Charge transfer with four strictly correlated electrons on 10 sites of a face-centred cubic lattice

A finite lattice model has four electrons, at most one per site. With coordinates in units of 1/√2, the sites are A (0,0,0), B (2,0,0), C (0,2,0), D (1,0,1), E (0,1,1), F (2,1,1), G (1,2,1), H (0,0,2), J (1,1,2), K (0,2,2). The softened Coulomb pair energy 300/√(r² + 4) is rounded to w = 134, 122, 113, 106, 95 at squared distances r² = 1, 2, 3, 4, 6. For 0 ≤ x ≤ 0.45 the mean occupations are ρ = A 0.4, B 0.4, C 0.15 + x, D 1 − x, E 0.4, F 0.4, G 0.2 + x, H 0.45 − x, J 0.4, K 0.2. A plan is a mixture of configurations (lists of occupied sites) with these means, and V(x) is the least mean repulsion of any plan.

The pair energies are
    B   C   D   E   F   G   H   J   K
A 122 122 134 134 113 113 122 113 106
B     106 134 113 134 113 106 113  95
C         113 134 113 134 106 113 122
D             134 134 122 134 134 113
E                 122 134 134 134 134
F                     134 113 134 113
G                         113 134 134
H                             134 122
J                                 134

Lower bounds. For a potential u on the sites, let c be the least of repulsion minus summed u over the 210 configurations. Averaging over a plan gives V(x) ≥ c + Σ u_i ρ_i(x), a line of slope u_C + u_G − u_D − u_H. Each u below is optimal at the stated x, and a configuration that attains c is in brackets.
1. At x = 0, u = (37, 21, 0, 82, 58, 42, 30, 49, 61, 12) has c = 750 − 210 = 540 (ADFH) and Σuρ = 200.05 − 101x, so V ≥ 740.05 − 101x.
2. At x = 0.45, u = (18.5, 4.5, 21, 44, 49, 30, 46.5, 0, 32.5, 7) has c = 708 − 102 = 606 (ABGJ) and Σuρ = 111.65 + 23.5x, so V ≥ 717.65 + 23.5x.
3. Lines 1 and 2 cross at x ≈ 0.18, where u = (22, 6, 6, 53, 53, 27, 27, 16, 37, 0) has c = 729 − 118 = 611 (ABEJ) and Σuρ = 124.5 − 36x, so V ≥ 735.5 − 36x.
4. Lines 1 and 3 cross at x = 0.07, where u = (31, 15, 4, 64, 55, 29, 27, 27, 39, 0) has c = 729 − 140 = 589 (ABEJ) and Σuρ = 149.75 − 60x, so V ≥ 738.75 − 60x.
5. Lines 2 and 3 cross at x = 0.3, where u = (12, 0, 7, 42, 42, 25, 32, 5, 30, 0) has c = 708 − 74 = 634 (ABGJ) and Σuρ = 95.3 − 8x, so V ≥ 729.3 − 8x.
6. Lines 1 and 4 cross at x ≈ 0.03, where u = (32, 16, 0, 67, 58, 37, 30, 39, 51, 7) has c = 713 − 143 = 570 (ADFK) and Σuρ = 169.55 − 76x, so V ≥ 739.55 − 76x.
7. Lines 3 and 4 cross at x ≈ 0.14, where u = (22, 8, 4, 55, 53, 29, 27, 18, 39, 0) has c = 729 − 122 = 607 (ABEJ) and Σuρ = 129.5 − 42x, so V ≥ 736.5 − 42x.
8. Lines 3 and 5 cross at x ≈ 0.22, where u = (9, 0, 0, 46, 46, 28, 28, 9, 37, 0) has c = 713 − 83 = 630 (ADFK) and Σuρ = 103.65 − 27x, so V ≥ 733.65 − 27x.
9. Lines 2 and 5 cross at x ≈ 0.37, where u = (14, 0, 14, 42, 47, 28, 42, 3, 33, 5) has c = 708 − 89 = 619 (ABGJ) and Σuρ = 103.65 + 11x, so V ≥ 722.65 + 11x.
10. Lines 1 and 6 cross at x = 0.02, where u = (32, 16, 0, 72, 58, 37, 30, 44, 56, 12) has c = 713 − 153 = 560 (ADFK) and Σuρ = 179.8 − 86x, so V ≥ 739.8 − 86x.
11. Lines 3 and 8 cross at x ≈ 0.21, where u = (10, 0, 0, 47, 47, 27, 27, 10, 37, 0) has c = 713 − 84 = 629 (ADFK) and Σuρ = 105.3 − 30x, so V ≥ 734.3 − 30x.
12. Lines 5 and 8 cross at x ≈ 0.23, where u = (9, 0, 4, 42, 42, 28, 32, 5, 33, 0) has c = 708 − 74 = 634 (ABGJ) and Σuρ = 96.05 − 11x, so V ≥ 730.05 − 11x.
13. Lines 5 and 9 cross at x = 0.35, where u = (14, 0, 12, 42, 47, 28, 40, 5, 33, 5) has c = 708 − 87 = 621 (ABGJ) and Σuρ = 103.85 + 5x, so V ≥ 724.85 + 5x.
14. Lines 5 and 13 cross at x ≈ 0.34, where u = (14, 0, 9, 42, 44, 25, 34, 5, 30, 2) has c = 708 − 78 = 630 (ABGJ) and Σuρ = 98 − 4x, so V ≥ 728 − 4x.

Upper bounds. At both ends, and wherever the highest line changes, a plan attains it:
x = 0: 0.35 BDEJ + 0.15 ADFK + 0.15 ADGH + 0.15 CDFH + 0.05 ADFH + 0.05 ADGJ + 0.05 BDHK + 0.05 DEFH costs 0.35·762 + 0.15·713 + 0.15·738 + 0.15·713 + 0.05·750 + 0.05·750 + 0.05·704 + 0.05·771 = 740.05.
Lines 1 and 10, x = 0.25/15 = 1/60: 11/30 BDEJ + 11/60 ADFK + 11/60 ADGH + 1/6 CDFH + 1/30 DEFH + 1/60 ADGJ + 1/60 AFHJ + 1/60 BDGH + 1/60 BDHK costs (11/30)·762 + (11/60)·713 + (11/60)·738 + (1/6)·713 + (1/30)·771 + (1/60)·750 + (1/60)·729 + (1/60)·722 + (1/60)·704 = 22151/30.
Lines 10 and 6, x = 0.25/10 = 0.025: 0.35 BDEJ + 0.2 ADFK + 0.175 ADGH + 0.175 CDFH + 0.025 ADGJ + 0.025 BDGH + 0.025 BEHJ + 0.025 DEFH costs 0.35·762 + 0.2·713 + 0.175·738 + 0.175·713 + 0.025·750 + 0.025·722 + 0.025·734 + 0.025·771 = 737.65.
Lines 6 and 4, x = 0.8/16 = 0.05: 0.35 BDEJ + 0.2 ADFK + 0.2 CDFH + 0.15 ADGH + 0.05 ADGJ + 0.05 BEGH costs 0.35·762 + 0.2·713 + 0.2·713 + 0.15·738 + 0.05·750 + 0.05·713 = 735.75.
Lines 4 and 7, x = 2.25/18 = 0.125: 0.275 CDFH + 0.2 ADGJ + 0.125 ADFK + 0.125 BDEJ + 0.075 ABEJ + 0.075 BDEG + 0.075 BDEK + 0.05 BEGH costs 0.275·713 + 0.2·750 + 0.125·713 + 0.125·762 + 0.075·729 + 0.075·750 + 0.075·723 + 0.05·713 = 731.25.
Lines 7 and 3, x = 1/6: 7/30 CDFH + 0.2 ADGJ + 7/60 BDEG + 7/60 BDEK + 1/12 ADFK + 1/12 AEFJ + 1/12 BCDJ + 0.05 BEGH + 1/30 ABEJ costs (7/30)·713 + 0.2·750 + (7/60)·750 + (7/60)·723 + (1/12)·713 + (1/12)·750 + (1/12)·713 + 0.05·713 + (1/30)·729 = 729.5.
Lines 3 and 11, x = 1.2/6 = 0.2: 0.2 ADGJ + 0.15 ADFK + 0.15 BCDJ + 0.15 BEGH + 0.1 CDEF + 0.1 CDFH + 0.05 AEFJ + 0.05 BDEG + 0.05 BDEK costs 0.2·750 + 0.15·713 + 0.15·713 + 0.15·713 + 0.1·750 + 0.1·713 + 0.05·750 + 0.05·750 + 0.05·723 = 728.3.
Lines 11 and 8, x = 0.65/3 = 13/60: 0.2 ADGJ + 0.2 BEGH + 11/60 ADFK + 11/60 BCDJ + 0.15 CDEF + 1/30 CDFH + 1/60 AEFJ + 1/60 BDEG + 1/60 DEFK costs 0.2·750 + 0.2·713 + (11/60)·713 + (11/60)·713 + 0.15·750 + (1/30)·713 + (1/60)·750 + (1/60)·750 + (1/60)·750 = 727.8.
Lines 8 and 12, x = 3.6/16 = 0.225: 0.225 BEGH + 0.2 ADFK + 0.2 ADGJ + 0.175 BCDJ + 0.175 CDEF + 0.025 CDFJ costs 0.225·713 + 0.2·713 + 0.2·750 + 0.175·713 + 0.175·750 + 0.025·741 = 727.575.
Lines 12 and 5, x = 0.75/3 = 0.25: 0.2 ADGJ + 0.2 BEGH + 0.2 CDEF + 0.15 ADFK + 0.15 BCDJ + 0.05 ABGJ + 0.05 CDFK costs 0.2·750 + 0.2·713 + 0.2·750 + 0.15·713 + 0.15·713 + 0.05·708 + 0.05·708 = 727.3.
Lines 5 and 14, x = 1.3/4 = 0.325: 0.2 ADGJ + 0.2 CDEF + 0.125 ABGJ + 0.125 CDFK + 0.075 ADFK + 0.075 BCEJ + 0.075 BCGH + 0.075 BDEG + 0.05 BEGH costs 0.2·750 + 0.2·750 + 0.125·708 + 0.125·708 + 0.075·713 + 0.075·713 + 0.075·678 + 0.075·750 + 0.05·713 = 726.7.
Lines 14 and 13, x = 3.15/9 = 0.35: 0.25 CDEF + 0.2 ABGJ + 0.15 ADGJ + 0.15 CDFK + 0.05 ADGK + 0.05 BCEJ + 0.05 BCGH + 0.05 BDEG + 0.05 BEGH costs 0.25·750 + 0.2·708 + 0.15·750 + 0.15·708 + 0.05·722 + 0.05·713 + 0.05·678 + 0.05·750 + 0.05·713 = 726.6.
Lines 13 and 9, x = 2.2/6 = 11/30: 11/60 CDEF + 1/6 ADGJ + 1/6 CDFK + 0.15 ABGJ + 1/12 BCEJ + 1/12 BCGH + 1/12 BDEG + 0.05 AEFG + 1/30 ADGK costs (11/60)·750 + (1/6)·750 + (1/6)·708 + 0.15·708 + (1/12)·713 + (1/12)·678 + (1/12)·750 + 0.05·750 + (1/30)·722 = 43601/60.
Lines 9 and 2, x = 5/12.5 = 0.4: 0.25 ABGJ + 0.25 CDEF + 0.1 ADGK + 0.1 CDFK + 0.1 CDGJ + 0.05 AEFG + 0.05 BCEJ + 0.05 BCGH + 0.05 BDEG costs 0.25·708 + 0.25·750 + 0.1·722 + 0.1·708 + 0.1·750 + 0.05·750 + 0.05·713 + 0.05·678 + 0.05·750 = 727.05.
x = 0.45: 0.175 AEFG + 0.15 ABGJ + 0.125 BCDG + 0.125 BCEJ + 0.125 CDFK + 0.125 CDGJ + 0.1 CDEF + 0.075 ADGK costs 0.175·750 + 0.15·708 + 0.125·722 + 0.125·713 + 0.125·708 + 0.125·750 + 0.1·750 + 0.075·722 = 728.225.
Mixing neighbouring plans attains it in between, so V is exact throughout. Its greatest sag below its end-to-end chord is 6.56, and relative to that the largest gap was 109% with 2 lines, 34% with 3 or 4, 5.7% with 5 to 8, 1.5% with 9 to 12 and 1.1% with 13.

At a kink two potentials are optimal, so their difference stops a combination of counts n from fluctuating:
x | slope | in every optimal plan
1/60 | −101 → −86 | n(CEGK) − n(D) = 0
0.025 | −86 → −76 | n(DHJK) = 2
0.05 | −76 → −60 | 7n(C) + 2n(AB) − 4n(K) − 5n(F) − 9n(HJ) = −7, and also n(ABC) = 1
0.125 | −60 → −42 | 9n(ADH) + 7n(B) + 2n(E) = 18, and also n(ABDH) = 2
1/6 | −42 → −36 | 2n(C) + n(AEGK) = 2
0.2 | −36 → −30 | n(FGJK) − n(A) = 1
13/60 | −30 → −27 | 2n(FG) + n(BCJK) = 3
0.225 | −27 → −11 | 2n(CG) + n(ABFK) = 3
0.25 | −11 → −8 | n(AC) − n(FJ) = 0
0.325 | −8 → −4 | n(ACEGK) = 2
0.35 | −4 → 5 | n(G) − n(ABDH) = −1
11/30 | 5 → 11 | n(CG) − n(H) = 1
0.4 | 11 → 23.5 | 2n(C) + n(ABG) − n(J) − 2n(H) = 2
For any bias b between −60 and −42, V(x) − bx is least at x = 0.125.